Three electrons in a triple well, in one dimension

Three electrons (ħ = m = 1) move in the continuum on the whole line, in the potential v(x) = −5/cosh²(x + 2) − 5/cosh²(x) − 5/cosh²(x − 2). They have the softened Coulomb repulsion w(r) = 2/√(r² + 1). E is the lowest doublet, and E′ the lowest quartet.

Bounds, including those on v, orbital energies and Onsager's cost, are rounded outwards (lower ones down, upper ones up). Gaps and the percentage recovered come from the printed numbers.

Cutting the line at ±6 with Neumann conditions can only lower E, and v ≥ −0.007 outside. With one, two or three electrons out there, their repulsion dropped and the rest bounded as below, the energy is at least −8.464 − 0.007 = −8.471, −4.844 − 2 × 0.007 = −4.858 or −3 × 0.007 = −0.021. So a lower bound for |x| < 6 holds on the whole line, up to −8.471.

Inside the cuts, orbitals 1 to 5 have energies of at least −4.844, −4.329, −3.947, −2.723, −1.804. Dropping w gives E ≥ −2 × 4.844 − 4.329 = −14.017.

Onsager: w is positive definite, so the three electrons with countercharges 0.9, 1.1 and 0.9 at −2, 0 and 2 have energy ≥ 0, self-terms included. In place of their repulsion, v gains 0.9w(|x + 2|) + 1.1w(|x|) + 0.9w(|x − 2|), at a cost of ½(3 + 0.9² + 1.1² + 0.9²)w(0) + 1.98w(2) + 0.81w(4) ≤ 7.994. The new levels inside the cuts give E ≥ −2 × 1.350 − 1.120 − 7.994 = −11.814, recovering 72% of w's effect (about 3.07).

A preliminary trial state gives E ≤ −10.94. Bazley's inequality w ≥ P[P(w + c)⁻¹P]⁻¹P − c holds for any projection P and shift c > 0. If P keeps the orbital products with energy under the cutoff −10.94 + 3c, all others stay at or above −10.94, and a finite matrix gives the bound. Projected singly, the pairs in the orbitals (1,1,2), even or odd under exchange, would trade means for harmonic means:
pair | number | ⟨w⟩ | 1/⟨1/(w + 0.1)⟩ − 0.1
(1,1) even | 1 | 1.445 | 1.297
(1,2) odd | 1.5 | 1.115 − 0.214 ≈ 0.901 | 0.815
(1,2) even | 0.5 | 1.115 + 0.214 ≈ 1.329 | 1.195
First order is about −14.017 + 1.445 + 1.5 × 0.901 + 0.5 × 1.329 ≈ −10.556. The cutoff −10.64 keeps 19 doublets and gives −10.954. The best trial state's main configurations in the first eight orbitals have these uncertified weights.
orbitals | energy | in that matrix's lowest state | in the best trial state
(1,1,2) | −2 × 4.844 − 4.329 = −14.017 | 0.7070 | 0.7030
(1,2,3) | −4.844 − 4.329 − 3.947 = −13.120 | 0.2528 | 0.2552
(1,1,4) | −2 × 4.844 − 2.723 = −12.411 | 0.0225 | 0.0222
(2,3,3) | −4.329 − 2 × 3.947 = −12.223 | 0.0102 | 0.0098
(1,3,4) | −4.844 − 3.947 − 2.723 = −11.514 | 0.0042 | 0.0041
(1,2,5) | −4.844 − 4.329 − 1.804 = −10.977 | 0.0031 | 0.0030
(3,3,4) | −2 × 3.947 − 2.723 = −10.617 | left out | 0.0010
all others | – | 0.0002 | 0.0017

Rayleigh–Ritz with walls at ±6 gives upper bounds, and gaps are relative to w's effect, 3.07.
c | cutoff | Neumann states | lower | upper | gap | time
0.1 | −10.64 | 19 | −10.954 | −10.939 | 0.49% | 30 ms
0.7 | −8.84 | 54 | −10.9488 | −10.9474 | 0.046% | 30 ms
1.5 | −6.44 | 137 | −10.94806 | −10.94776 | 0.0098% | 40 ms
3 | −1.94 | 470 | −10.947877 | −10.947841 | 0.0012% | 0.12 s
5 | 4.06 | 1236 | −10.9478557 | −10.9478501 | 0.00018% | 0.69 s
So −10.9478557 ≤ E ≤ −10.9478501. The trial state has ⟨Σw⟩ ≈ 2.76 and largest natural occupations 1.840, 0.999, 0.159, 0.002, with 0.98, 1.04 and 0.98 electrons nearest to x = −2, 0 and 2.

The same method encloses the other state.
state | bound without w (inside the cuts) | main orbitals and weight | lower | upper | minus E
lowest quartet | −13.120 | (1,2,3), 96% | −10.5764386 | −10.5764355 | [0.3714115, 0.3714202]

Other repulsions give:
w | E | E′ − E
0.2/√(r² + 1) | [−13.67354, −13.67352] | [0.81716, 0.81719]
0.5/√(r² + 1) | [−13.17716, −13.17713] | [0.71043, 0.71047]
1/√(r² + 1) | [−12.39166, −12.39161] | [0.56513, 0.56519]
3/√(r² + 1) | [−9.61615, −9.61612] | [0.25492, 0.25497]